Sum-rule bounds on the frontier π polarizability of the isoalloxazine radical anion

The isoalloxazine radical anion, C₁₀H₆N₄O₂⁻, has the SMILES O=c1nc2[nH]c3ccccc3nc-2c(=O)[nH]1 when neutral, whose order numbers its heavy atoms. It is held planar, with these (y, z) in Å: O1 (−1.49, 4.71), C2 (−0.88, 3.63), N3 (−1.49, 2.40), C4 (−0.70, 1.33), N5 (−1.35, 0.11), C6 (−0.68, −1.11), C7 (−1.35, −2.33), C8 (−0.63, −3.53), C9 (0.77, −3.50), C10 (1.44, −2.29), C11 (0.76, −1.05), N12 (1.45, 0.12), C13 (0.73, 1.28), C14 (1.42, 2.57), O15 (2.63, 2.76), N16 (0.53, 3.65). Hydrogens lie on the outer bisectors, with N–H = 1.01 Å and C–H = 1.09 Å. Ĥ is the Coulomb Hamiltonian of 19 π electrons (92 more are frozen) in 11 orbitals: π₁² π₂² π₃² π₄² π₅² π₆² π₇² π₈² π₉² π₁₀¹ of Hartree–Fock (ROHF) in 6-31G, and the lowest of the 6 virtual π combinations closest to the STO-3G space. Its rounded integrals define a finite-basis problem, not the continuum one. Energies are in Eh, with totals counted from E(ROHF) = −749.443 Eh. The spin-averaged Fock levels are π₁ −0.506, π₂ −0.461, π₃ −0.405 (23% on O15), π₄ −0.382, π₅ −0.325, π₆ −0.281 (22% on N3), π₇ −0.263 (41% on N16), π₈ −0.220 (29% on C7), π₉ −0.180 (26% on N3), π₁₀ 0.047 (56% on N12) and π₁₁ 0.310 (22% on C4). Percentages are uncertified weights of orbitals on atoms and, below, of vectors in excitations i → a of the ROHF determinant (only the largest are listed).

ψ is the lowest of 440 ²A″ states (in Cs). An excited state n, at ω above it, has strength s = |⟨n|Z|ψ⟩|², where Z sums the electrons' coordinates. Bound α_zz = 2Σs/ω, and likewise α_yy, in atomic units, from the sums m_k = Σsωᵏ, which are expectation values in ψ, and a sharp floor under ω. Bounds are rounded outwards. Widths are taken from the printed bounds; other table entries, intermediate steps and diagnostics use unrounded values.

Z takes ψ into 439 excited ²A″ states, as 29% π₈ → π₁₁, 26% π₉ → π₁₀ and 22% π₉ → π₁₁. The lowest (77% π₁₀ → π₁₁) has ω ≥ Δ = 0.174. Both ψ and Δ come from an untimed diagonalization, and are then verified. The sums are m₀ = 11.1323, m₁ = 3.61374, m₂ = 1.39726 and m₃ = 0.721173. Putting every ω at Δ gives Unsöld's α_zz ≤ 2m₀/Δ = 22.265/0.174 ≈ 128. The mean is a₁ = m₁/m₀ = 0.32462, so by convexity α_zz ≥ 22.265/0.32462 ≈ 68.5. With the variance b₁² = m₂/m₀ − a₁² ≈ 0.02014, the worst case is a 2×2 matrix with elements a₁, b₁ and a* that has one level at Δ. That needs a* = 0.174 + 0.02014/(0.32462 − 0.174) ≈ 0.3077, so α_zz ≤ 22.265/(0.32462 − 0.02014/0.3077) ≈ 86.0. From m₃ the true element is a₂ ≈ 0.8691, and 22.265/(0.32462 − 0.02014/0.8691) ≈ 73.8 is a lower bound again. In general the sums through m_2k fix k Lanczos steps, and α_zz = 2m₀/(a₁ − b₁²/(a₂ − b₂²/…)). As the derivatives of 1/ω alternate in sign, this is too low when cut off after a_k (Gauss), and too high when closed by the a* that puts a pole at Δ (Radau):
k | a_k | b_k | a* | α_zz ≥ | ≤ | width/middle
1 | 0.3246 | 0.1419 | 0.3077 | 68.5 | 86.0 | 23%
2 | 0.8691 | 0.5010 | 0.6211 | 73.8 | 79.2 | 7.1%
3 | 0.9264 | 0.4128 | 0.7323 | 76.5 | 78.2 | 2.2%
4 | 1.090 | 0.4399 | 0.7149 | 77.43 | 77.89 | 0.59%
5 | 1.263 | 0.6288 | 0.8961 | 77.64 | 77.81 | 0.22%
6 | 1.669 | 0.5128 | 0.5142 | 77.705 | 77.748 | 0.055%
7 | 1.315 | 0.5565 | 0.5606 | 77.717 | 77.729 | 0.015%

The 7 steps take 1 ms. At k = 2, Gauss puts the rounded strengths 10.50 at 0.290 and 0.63 at 0.904, and Radau 3.14 at 0.174, 7.83 at 0.366 and 0.15 at 1.274. The uncertified spectrum's main lines are 2.78 at 0.190 (72% π₉ → π₁₀), 1.87 at 0.323 (61% π₉ → π₁₁) and 2.29 at 0.347 (82% π₈ → π₁₁). Radau's pole at Δ gives 46% of its bound, but the real level only 4.2% of α_zz. The upper side has 27% of the unrounded slack. The oscillator strengths sum to 2m₁ = 7.23, against 19 active electrons.

Y takes ψ into 439 excited ²A″ states, as 52% π₉ → π₁₁, 9.7% π₈ → π₁₁ and 7.7% π₈ → π₁₀. The lowest (77% π₁₀ → π₁₁) has ω ≥ Δ = 0.174. Here m₀ = 4.976, so α_yy ≤ 9.951/0.174 ≈ 57.2, and then:
k | a_k | b_k | a* | α_yy ≥ | ≤ | width/middle
1 | 0.3515 | 0.07933 | 0.2094 | 28.3 | 31.0 | 9.1%
2 | 0.6748 | 0.3758 | 0.4775 | 29.07 | 29.72 | 2.2%
3 | 0.9408 | 0.4134 | 0.5428 | 29.30 | 29.49 | 0.65%
4 | 1.004 | 0.4690 | 0.6506 | 29.377 | 29.433 | 0.19%

By each table's last row, the difference α_zz − α_yy lies in [48.284, 48.352], and its sign is settled at k = 1. At a frequency ν < 0.174, 2/ω becomes 1/(ω − ν) + 1/(ω + ν). At k = 7, the ν² coefficient of α_zz lies in [1293.0, 1299.0], and α_zz(ν) in:
ν | k = 1 | k = 2 | k = 7
0.052 | [70.3, 92.2] | [76.2, 83.6] | [81.441, 81.477]
0.1 | [75.7, 116.9] | [83.6, 100.5] | [94.57, 94.85]
0.16 | [90.5, 419.0] | [105, 288] | [172, 202]